An electron in a layer with a Coulomb-like wall potential and a magnetic field: Temple and Lehmann bounds

In effective atomic units, H = −½ d²/dz² − 0.5/z + 0.00125(z − 5)² acts in the 1D continuum region 0 < z < 10, with ψ = 0 on both walls. A magnetic field B = 0.05 lies in the plane of the walls, and the momentum along them centres its parabola at z = 5. Enclose E, the second level.

Bounds, including intermediate ones, are rounded outwards (lower ones down, upper ones up). Gaps and percentages come from the printed numbers.

If E < ρ ≤ E₃, the third level, then (H − E)(H − ρ) ≥ 0. That gives Temple's E ≥ ⟨H⟩ − variance/(ρ − ⟨H⟩) whenever ⟨H⟩ < ρ. The terms 0.03125 − 0.0125z + 0.00125z² are at least 0. Removing the wall at z = 10 lowers every level, to the Coulomb level n = 3, so E₃ ≥ −0.5²/(2·3²) ≥ −0.01389. A share 0.53 of the kinetic energy holds −0.5/z above its level n = 1, −0.125/0.53. The other 0.47 sees the empty cavity, whose third level exceeds 0.4441, so E₃ ≥ 0.47·0.4441 − 0.125/0.53 ≥ −0.02713. The tangent 0.5/z ≤ (1/8)/z² + 1/2 turns the empty cavity's Bessel order 1/2 into 0. That function's third positive zero exceeds 8.653, so E₃ ≥ 8.653²/200 − 1/2 ≥ −0.1257. For a higher floor, a polynomial with two nodes whose local energy Hψ/ψ is proved to exceed 0.272 shows that E₃ does too. Rounding down, take ρ = 0.27.

Put z = 10x and write ψ = f(x). On 0 < x < 1,
  Hf = [−4x f″ − (40 − 25x + 100x² − 100x³)f]/(800x).
The measure is dx, and f needs f(0) = 0 and f(1) = 0. The first three basis functions are
  f₁ = x − x²,  Hf₁ = −1/25 + (13/160)x − (5/32)x² + (1/4)x³ − (1/8)x⁴
  f₂ = x² − x³,  Hf₂ = −1/100 − (1/50)x + (13/160)x² − (5/32)x³ + (1/4)x⁴ − (1/8)x⁵
  f₃ = x³ − x⁴,  Hf₃ = −(3/100)x + (1/100)x² + (13/160)x³ − (5/32)x⁴ + (1/4)x⁵ − (1/8)x⁶
i, j | ⟨fᵢ, fⱼ⟩ | ⟨fᵢ, Hfⱼ⟩ | ⟨Hfᵢ, Hfⱼ⟩
1, 1 | 1/30 | −79/33600 | 32549/80640000
1, 2 | 1/60 | −17/22400 | 3947/23040000
2, 2 | 1/105 | −59/504000 | 23291/221760000
1, 3 | 1/105 | −143/504000 | 21113/221760000
2, 3 | 1/168 | 41/672000 | 21463/236544000
3, 3 | 1/252 | 1777/11088000 | ≈1.02378862e-4

The 2×2 secular equation 2688000ε² + 67520ε − 20371 = 0 has roots −0.10051 and 0.075397 (rounded up), so E ≤ 0.075397. Lehmann's vector, which maximizes the Temple bound, is near
  f = f₁ − 3f₂ = x − 4x² + 3x³,
  Hf = −1/100 + (113/800)x − (2/5)x² + (23/32)x³ − (7/8)x⁴ + (3/8)x⁵,
with ⟨H⟩ = 193/3200 ≈ 0.06031 and variance 0.013216. Subtracting 0.013216/0.20969 ≈ 0.06303 gives E ≥ −0.0028.
The 3×3 secular equation ε³ − 0.272462ε² − 0.0286122ε + 0.00166476 ≈ 0 has roots −0.11266, 0.043219 and 0.34191 (rounded up), so E ≤ 0.043219. Lehmann's vector is near
  f = 7f₁ − 25f₂ + 15f₃ = 7x − 32x² + 40x³ − 15x⁴,
  Hf = −3/100 + (99/160)x − (119/40)x² + (55/8)x³ − (303/32)x⁴ + (55/8)x⁵ − (15/8)x⁶,
with ⟨H⟩ = 2209/50160 ≈ 0.044039 and variance 4.841e-4. Subtracting 4.841e-4/0.2260 ≈ 0.002142 gives E ≥ 0.04189.

More polynomials close the gap, which is given relative to Δ = E₃ − E ≈ 0.230:
functions | Ritz upper | Temple with Ritz's vector | Lehmann lower | gap/Δ | seconds
2 | 0.076 | −0.012 | −0.001 | 0.33 | 0.002
3 | 0.0433 | 0.0394 | 0.0420 | 0.0057 | 0.003
4 | 0.04276 | 0.04246 | 0.04265 | 4.8e-4 | 0.006
5 | 0.042725 | 0.042659 | 0.042701 | 1.0e-4 | 0.006
7 | 0.04272184 | 0.04272132 | 0.04272167 | 7.4e-7 | 0.009
9 | 0.04272182942 | 0.04272182907 | 0.04272182930 | 5.2e-10 | 0.02

The lower bound that each floor gives, with three functions:
floor | ρ | Lehmann
free atom | −0.01389 | no bound
shared kinetic energy | −0.02713 | no bound
inverse-square tangent | −0.1257 | no bound
local energy | 0.272 | 0.04205
At ρ = 0.27, raising the lower bound from 0.0420 to 0.04272182930 closes 56% of the 3-function gap.

Local-energy bounds on the same level as the outer wall moves:
outer wall's z | lower | upper
7 | 0.17681 | 0.17682
9 | 0.06935 | 0.06936
10 | 0.04272 | 0.04273
13 | 0.00841 | 0.00842